Lehmann's bounds on three ¹Σ⁺ and two ³Σ⁺ levels of BH⁴⁺ at R = 0.5 bohr

Two electrons move in the continuum around fixed nuclei: B and H are a distance R apart, where R = 0.5. In atomic units Ĥ = h₁ + h₂ + 1/r₁₂, with h = −∇²/2 − 5/r_B − 1/r_H. Energies omit the nuclear repulsion, 5/0.5 = 10. The point group is C∞v, of whose rotations about the z axis only multiples of 45° are used to sort the states. In each of the sectors ¹Σ⁺ (totally symmetric) and ³Σ⁺, the levels are E₀ ≤ E₁ ≤ …, with each multiplet counted once. Enclose the lowest few together.

Energy bounds are rounded outwards (lower ones and ρ down, upper ones up), and certified gaps are rounded up. Heights above E₀ and their percentages come from the printed bounds.

The states of h below −0.95 are counted by the eigenvalues above 1 of its Birman–Schwinger kernel. Expanding that in 1300 Sturmians, with a bound on the rest, shows that eigenvalue number 31 is at most 0.883, so there are only 30: 10×σ + 6×π + 3×δ + φ. Gaussian orbitals |i⟩ approximate those, and 5×σ + 3×π + δ more allow for correlation. Bounds on their residuals prove h ≥ Σ eᵢ|i⟩⟨i| − 0.95(1 − P), where P projects on all 43. These are the main ones used below, with their radius about the centre of charge, their mean inverse distance from each kind of centre (which shows where they sit) and their e:

orbital | √⟨r²⟩ | ⟨1/r_B⟩ | ⟨1/r_H⟩ | e
1σ | 0.347 | 5.02 | 2.05 | −14.500
2σ | 0.876 | 1.58 | 2.04 | −4.884
3σ | 1.19 | 1.34 | 0.90 | −3.988
4σ | 2.2 | 0.68 | 0.79 | −2.096
5σ | 1.8 | 0.69 | 0.72 | −2.036
6σ | 2.6 | 0.62 | 0.48 | −1.842

Without repulsion a configuration has its bare energy, the sum of its e. A state with an electron outside P is only known to lie above −14.500 − 0.95 = −15.450, a ceiling on every bound from these orbitals. Bazley's projection restores part of the repulsion: by Cauchy–Schwarz, 1/r₁₂ is at least the operator that is (Q r₁₂ Q)⁻¹ on a set Q of configurations and 0 elsewhere, so that replacement lowers every level.

Alone in Q, a configuration is lifted by 1/⟨r₁₂⟩, which is less than its true ⟨1/r₁₂⟩, while the others stay at their bare energies. The lowest few are:

sector | configuration | bare | ⟨r₁₂⟩ | bare + 1/⟨r₁₂⟩ | ⟨1/r₁₂⟩
¹Σ⁺ | (1σ)² | −14.500 − 14.500 = −29.000 | 0.4329 | −26.69 | 3.15
¹Σ⁺ | 1σ 2σ | −14.500 − 4.884 = −19.384 | 0.8460 | −18.20 | 1.62
¹Σ⁺ | 1σ 3σ | −14.500 − 3.988 = −18.488 | 1.116 | −17.59 | 1.26
¹Σ⁺ | 1σ 4σ | −14.500 − 2.096 = −16.596 | 2.050 | −16.11 | 0.682
¹Σ⁺ | 1σ 5σ | −14.500 − 2.036 = −16.536 | 1.757 | −15.97 | 0.690
³Σ⁺ | 1σ 2σ | −14.500 − 4.884 = −19.384 | 0.9203 | −18.30 | 1.30
³Σ⁺ | 1σ 3σ | −14.500 − 3.988 = −18.488 | 1.141 | −17.61 | 1.04
³Σ⁺ | 1σ 4σ | −14.500 − 2.096 = −16.596 | 2.059 | −16.11 | 0.616
³Σ⁺ | 1σ 5σ | −14.500 − 2.036 = −16.536 | 1.759 | −15.97 | 0.678
³Σ⁺ | 1σ 6σ | −14.500 − 1.842 = −16.342 | 2.415 | −15.93 | 0.530

That projection supplies a ρ ≤ Eₙ. Take the lowest n Ritz functions ψ of K correlated Gaussians, with upper bounds λ and residuals r = (Ĥ − λ)ψ. If their matrix of (Ĥ − x)(Ĥ − ρ) has k negative eigenvalues, then at least k levels lie between x and ρ, so Eₙ₋ₖ > x. That is Lehmann's bound. Even with half its kinetic energy, h is certified to stay above −28. So with T the electrons' kinetic energy and any s > 0, Ĥ + c ≥ (T + s)/2 for c = 56 + s/2. Dividing the product by Ĥ + c gives a weighted bound, in which (ρ + c)μ takes the place of ‖r‖² when x is near λ, for a certified μ ≥ 2⟨r|(T + s)⁻¹|r⟩. For comparison, "one by one" estimates the gap from applying that to single functions from the top down, each taking as its ρ the better of the result for the level above and Bazley's bound on it.

¹Σ⁺ has 15·16/2 (σ⊗σ) + 9·10/2 (π⊗π) + 4·5/2 (δ⊗δ) + 1·2/2 (φ⊗φ) = 176 configurations. With Q made from the lowest orbitals:

orbitals | size of Q | E₀ ≥ | E₁ ≥ | E₂ ≥ | E₃ ≥
1 | 1 | −26.690 | −19.384 | −18.488 | −16.596
2 | 3 | −26.661 | −18.488 | −18.182 | −16.596
4 | 4 | −26.653 | −18.488 | −18.179 | −16.596
5 | 7 | −26.602 | −18.180 | −17.543 | −16.596
7 | 16 | −26.594 | −18.135 | −17.542 | −16.342
13 | 22 | −26.591 | −18.133 | −17.541 | −16.342
17 | 52 | −26.575 | −18.120 | −17.506 | −16.053
30 | 83 | −26.568 | −18.119 | −17.495 | −16.053
36 | 121 | −26.484 | −18.044 | −17.436 | −16.013
43 | 176 | −26.181 | −17.951 | −17.362 | −15.983

Take n = 3, ρ = −15.983, s = 20 and c = 66. In brackets is each Ritz value's gap to its weighted lower bound, with both rounded outwards:

K | λ₀ | λ₁ | λ₂ | seconds
12 | −25.882 (1.501) | −17.708 (7.713) | −17.180 (7.658) | 0.2
24 | −25.982 (0.244) | −17.860 (2.102) | −17.310 (1.241) | 0.5
48 | −26.000 (0.026) | −17.896 (0.314) | −17.327 (0.222) | 1.3
96 | −26.0025 (0.0023) | −17.901 (0.025) | −17.330 (0.025) | 3.6
192 | −26.00267 (0.00026) | −17.9015 (0.0025) | −17.3307 (0.0027) | 12
384 | −26.002689 (0.000022) | −17.90155 (0.00039) | −17.33082 (0.00038) | 56

At K = 384, the certified gaps compare with the estimates from the matrix's diagonal alone:

level | ‖r‖²/(ρ − λ) | unweighted gap | μ(ρ + c)/(ρ − λ) | weighted gap | one by one
E₀ | 3.01/10.019689 ≈ 0.30 | 0.31 | 4.19×10⁻⁶·50.017/10.019689 ≈ 2.1×10⁻⁵ | 0.000022 | 2.5×10⁻⁵
E₁ | 3.02/1.91855 ≈ 1.6 | 1.8 | 1.45×10⁻⁵·50.017/1.91855 ≈ 0.00038 | 0.00039 | 0.0012
E₂ | 3.06/1.34782 ≈ 2.3 | 2.2 | 9.96×10⁻⁶·50.017/1.34782 ≈ 0.00037 | 0.00038 | 0.00037

level | leading configurations (uncertified) | best enclosure | height above E₀
E₀ | (1σ)² 99% | [−26.002711, −26.002689] | —
E₁ | 1σ 2σ 95% | [−17.90194, −17.90155] | [8.100749, 8.101161] (±0.0025%)
E₂ | 1σ 3σ 94% | [−17.33120, −17.33082] | [8.671489, 8.671891] (±0.0023%)

³Σ⁺ has 15·14/2 (σ⊗σ) + 9·8/2 (π⊗π) + 4·3/2 (δ⊗δ) = 147 configurations. With Q made from the lowest orbitals:

orbitals | size of Q | E₀ ≥ | E₁ ≥ | E₂ ≥
2 | 1 | −18.488 | −18.298 | −16.596
5 | 3 | −18.290 | −17.602 | −16.596
7 | 10 | −18.260 | −17.601 | −16.342
13 | 13 | −18.259 | −17.599 | −16.342
17 | 39 | −18.249 | −17.573 | −16.072
30 | 63 | −18.248 | −17.565 | −16.072
36 | 97 | −18.203 | −17.526 | −16.041
43 | 147 | −18.158 | −17.498 | −16.027

Take n = 2, ρ = −16.027, s = 20 and c = 66. In brackets is each Ritz value's gap to its weighted lower bound, with both rounded outwards:

K | λ₀ | λ₁ | seconds
8 | −17.876 (9.295) | −17.349 (6.708) | 0.2
16 | −18.100 (2.189) | −17.457 (1.696) | 0.4
32 | −18.139 (0.402) | −17.486 (0.254) | 0.8
64 | −18.145 (0.036) | −17.4899 (0.0342) | 2.3
128 | −18.1463 (0.0035) | −17.4903 (0.0034) | 6.4
256 | −18.14642 (0.00045) | −17.49035 (0.00041) | 22

At K = 256, the certified gaps compare with the estimates from the matrix's diagonal alone:

level | ‖r‖²/(ρ − λ) | unweighted gap | μ(ρ + c)/(ρ − λ) | weighted gap | one by one
E₀ | 2.76/2.11942 ≈ 1.3 | 1.6 | 1.86×10⁻⁵·49.973/2.11942 ≈ 0.00044 | 0.00045 | 0.0014
E₁ | 3.04/1.46335 ≈ 2.1 | 1.9 | 1.17×10⁻⁵·49.973/1.46335 ≈ 0.00040 | 0.00041 | 0.00040

level | leading configurations (uncertified) | best enclosure | height above E₀
E₀ | 1σ 2σ 97% | [−18.14687, −18.14642] | —
E₁ | 1σ 3σ 97% | [−17.49076, −17.49035] | [0.65566, 0.65652] (±0.066%)